Bounds on ground-state correlations in the Kondo lattice model on the fluorite net at n = 4/9

Spin-½ electrons move on an infinite three-dimensional lattice with sites A, B and C in each cell. Each site i also has a localized spin ½, labelled i′. Each cell's bonds, with the far end's cell offset in brackets, are A–B, A–C, A–C(1,0,0), B–A(1,0,0), A–C(0,1,0), B–A(0,1,0), A–C(0,0,1), B–A(0,0,1). Coordination numbers are 8 for A, and 4 for B and C.

  H = −Σ_bonds t T_ij + Σ_sites J_K S_i·S_i′,

with T_ij = Σ_σ (c†_iσ c_jσ + h.c.), n_i = n_i↑ + n_i↓ and S_i the spin at i. Here t = 1 and J_K = −4. There are n = 4/9 electrons per site, or 4/3 per cell, and e is the ground-state energy per site. What can be proved about ⟨S(A000)·S(A000′)⟩ and ⟨n(B000)⟩ and about other local means, in any ground state averaged over the translations and point symmetries of H? Sites are named by position, so B100 is site B of cell (1,0,0).

Bounds and proved ranges are rounded outwards (lower ends down, upper ends up), and a tiny safety margin can shift even round values. Percentages and ratios come from the printed numbers.

Averaging also over spin rotations changes none of the means bounded here. The state's expectation values (moments) have the given density, and obey four more kinds of constraint. Minimizing and maximizing a mean over all symmetric moments that do so is a semidefinite program, whose dual certifies the range.

Positivity: ⟨O†O⟩ ≥ 0 for every O on one bond, and for all linear combinations of the following. Operators are taken from windows: those of radius 0 to 2, counted in bonds, around the site A000 hold 1, 9 and 21 sites. The largest supplies c_i; {b_i, S_i′ c_i}. That of radius 1 supplies S_i; {n_i, n_i², S_i S_i′}; c_i c_i; c†_i c_j; c_i c_j; ñ_i c_j; S_i c_j; c†_i c_j c_j; S_i S_j; S_i b_j. Here a pair i, j is a bond; ñ_i = n_i − 1; b_iσ = (2n_i,−σ − 1)c_iσ. Adjoints and all spin components are included, and an index may be primed. These involve 635 moments and give e ≥ −1.779.

Energy: a ground state lies below every trial state. Uncorrelated sites, filled at random so as to minimize just the on-site terms, have energy −4/9. A Fermi sea among frozen local spins (hardly any net spin) gives e ≤ −1.546. Separate rods holding 9/16 of the bonds, in matrix-product states of bond dimension 50, give e ≤ −1.262. So the moments' energy is held below −1.546.

Stationarity: ⟨[H, O]⟩ = 0 for every number-conserving O. A search among O of low degree gave 14 independent equations with no new moments, raising the bound to −1.777. An example follows. We write S_ij = ½ c†_i σ c_j + h.c. (σ being the Pauli matrices).
O = Σ_σ c†_iσ c_jσ − h.c., with i = B100, j = A100, gives after merging equivalent terms
  −2⟨n(A100)⟩ + 2⟨n(B100)⟩ + ⟨T(B100,C100)⟩ − 3⟨T(A100,A101)⟩ + 3⟨T(B100,C101)⟩ + 3⟨T(B000,B100)⟩ + 4⟨S(A100′)·S(A100,B100)⟩ − 4⟨S(B100′)·S(A100,B100)⟩ = 0.
Without stationarity, the moments found at the lowest and highest ⟨S(A000)·S(A000′)⟩ make it −0.39 and −0.59.

Stability: the state is a ground state of H − μN for some chemical potential μ, so ⟨O†[H − μN, O]⟩ ≥ 0. This is imposed for linear combinations of one-site operators from the window of radius 1. Since μ is unknown, they have to conserve N. For Hermitian O it is the sum rule ⟨[O, [H, O]]⟩ ≥ 0, and with d_i = n_i↑ n_i↓ and X_ij = Σ_σ (c†_iσ c_jσ + h.c.) n_i,−σ:
  O = n(A000) gives 8⟨T(A000,B000)⟩ ≥ 0;
  O = d(A000) gives 8⟨X(A000,B000)⟩ ≥ 0;
  O = Sᶻ(A000) gives (8/3)⟨S(A000)·S(A000′)⟩ + 2⟨T(A000,B000)⟩ ≥ 0.

The table has the proved ranges as constraints are added, and then as some are weakened again.
constraints | ⟨S(A000)·S(A000′)⟩ | ⟨n(B000)⟩ | seconds
single bonds and energy | −0.589 to 0.242 | 0.047 to 0.633 | 0.1
positivity and energy | −0.094 to 0.198 | 0.156 to 0.518 | 15
+ stationarity | −0.051 to 0.162 | 0.240 to 0.442 | 15
+ stability | 0.041 to 0.162 | 0.240 to 0.442 | 18
no energy ceiling | −0.001 to 0.250 | 0.047 to 0.667 | 15
no energy ceiling and no stability | −0.656 to 0.250 | 0.032 to 0.667 | 16
For ⟨S(A000)·S(A000′)⟩, stationarity narrows the range by 27%, and stability then narrows it by 43%. With no ceiling it is 2.1 times as wide, and there stability cuts 72% of the range. For ⟨n(B000)⟩, stationarity narrows the range by 44%. With no ceiling it is 3.1 times as wide.

With all constraints, and P_ij = c†_i↑ c†_i↓ c_j↓ c_j↑ + h.c., the proved ranges are these, beside uncertified values.
mean | bonds apart | proved range | best trial state
⟨n(B000)⟩ | 0 | 0.240 to 0.442 | 0.342
⟨n(A000)⟩ | 0 | 0.449 to 0.853 | 0.649
⟨d(A000)⟩ | 0 | 0.013 to 0.215 | 0.084
⟨d(B000)⟩ | 0 | 0.000 to 0.105 | 0.020
⟨T(A000,B000)⟩ | 1 | 0.420 to 0.570 | 0.496
⟨T(C000,C001)⟩ | 2 | −0.036 to 0.509 | 0.087
⟨T(B000,C001)⟩ | 2 | −0.203 to 0.451 | 0.232
⟨S(A000)·S(A000′)⟩ | 0 | 0.041 to 0.162 | 0.073
⟨S(B000)·S(B000′)⟩ | 0 | 0.019 to 0.110 | 0.047
⟨S(A000′)·S(B000′)⟩ | 1 | −0.360 to 0.250 | −0.035
⟨S(A000)·S(B000)⟩ | 1 | −0.109 to 0.045 | −0.024
⟨S(B000′)·S(C000′)⟩ | 2 | −0.746 to 0.250 | −0.210
⟨S(B000′)·S(C001′)⟩ | 2 | −0.742 to 0.250 | −0.230
⟨S(B000)·S(C001)⟩ | 2 | −0.227 to 0.211 | −0.013
⟨n(A000) n(B000)⟩ | 1 | 0.033 to 0.409 | 0.187
⟨P(A000,B000)⟩ | 1 | −0.100 to 0.168 | 0.027

The sign of the spin correlation is ferromagnetic for ⟨S(A000)·S(A000′)⟩ and ⟨S(B000)·S(B000′)⟩, and left open for ⟨S(A000′)·S(B000′)⟩, ⟨S(A000)·S(B000)⟩, ⟨S(B000′)·S(C000′)⟩, ⟨S(B000′)·S(C001′)⟩ and ⟨S(B000)·S(C001)⟩. The ranges prove, for instance, ⟨n(A000)⟩ > ⟨n(B000)⟩. The energy itself is known to 21% of the 1.102 gained over the uncorrelated sites: −1.777 ≤ e ≤ −1.546.